Making a bootstrap see the offset charge of a Cooper-pair box with Josephson energy −cos φ + 0.5 cos 4φ

An island has H = 4(n − g)² + V in units of e²/2C, with V = −cos φ + 0.5 cos 4φ and offset charge g = 0.4. The phase has period 2π, and n = −i d/dφ counts Cooper pairs, with no cut-off. Bound the ground energy E₀.

Bounds, including those on the charging energy, ε and the shift, are rounded outwards (lower ones down, upper ones up). Gaps and percentages come from the printed numbers.

The charging energy is 4n² − 3.2n + 0.64. With u = exp(iφ), n − g has the same commutators as n, so squares alone can't prove more than the ground energy at g = 0. But charges are integers, which makes P = n(n − 1) nonnegative.

Subtracting
  2.5n(n − 1)
leaves the charging energy 1.5n² − 0.7n + 0.64, which is at least 0.5583 for all real n. Its offset can only raise the energy, so E₀ ≥ 0.5583 + min ε, where ε is the local energy of any exp F under 1.5n² + V. Take
  F = 0.37 cos φ − 0.02 cos 4φ
  ∂F = −0.37 sin φ + 0.08 sin 4φ
  ε = −0.107475 − 0.445 cos φ + 0.102675 cos 2φ + 0.0444 cos 3φ + 0.02 cos 4φ − 0.0444 cos 5φ + 0.0048 cos 8φ
A sum of squares proves ε ≥ −0.47, so E₀ ≥ 0.0883. With more harmonics,
  F = 0.6 cos φ − 0.04 cos 2φ − 0.02 cos 4φ
  ε = −0.2796 − 0.028 cos φ + 0.0204 cos 2φ + 0.0248 cos 4φ − 0.072 cos 5φ + 0.0096 cos 6φ + 0.0048 cos 8φ
Now ε ≥ −0.38, so E₀ ≥ 0.1783. On the charge states −1, 0, 1, 2,
  H = [7.84, −0.5, 0, 0; −0.5, 0.64, −0.5, 0; 0, −0.5, 1.44, −0.5; 0, 0, −0.5, 10.24],
and the vector (0.07, 1, 0.48, 0.02) gives E₀ ≤ 0.3680.

Level L imposes ⟨O†O⟩ ≥ 0 on products of up to L of V's exponentials, or up to L − 1 and one charge, and ⟨O†PO⟩ ≥ 0 on products of up to L − 1. The duals are checked exactly. The gap is the distance to the best upper bound, relative to the shift E₀(g) − E₀(0) ≈ 0.489.

L | free moments | lower bound without P | with P | gap | seconds
1 | 10 | −0.27 | 0.07 | 0.60 | 0.02
2 | 32 | −0.12376 | 0.36472 | 0.0020 | 0.04
3 | 56 | −0.12372224 | 0.36567617 | 4.5×10⁻⁷ | 0.2

A trial state with |n| ≤ 30 gives E₀ ≤ 0.36567639. At g = 0, the last bound without P and a similar trial state put E₀(0) in [−0.12372224, −0.12372222], so the shift lies in [0.48939839, 0.48939863]. At level 2 the heaviest term with P is about 2.9 O†PO, with O ≈ 1 − 0.1u − 0.1u⁻¹, rounded to tenths and without any smaller terms.

kept at level 2 (selected cases) | lower bound | part of the full gain
no P | −0.1238 | 0%
only ⟨P⟩ ≥ 0 | 0.2688 | 80.4%
everything | 0.3647 | 100%

The last optimum without P has ⟨n⟩ = g and ⟨n(n − 1)⟩ = −0.21, which no integer charge allows.

As the offset varies:

g | E₀, from level 2 and a trial state
0.1 | [−0.08880, −0.08840]
0.2 | [0.01473, 0.01532]
0.3 | [0.17697, 0.17776]
0.5 | [0.4674, 0.4687]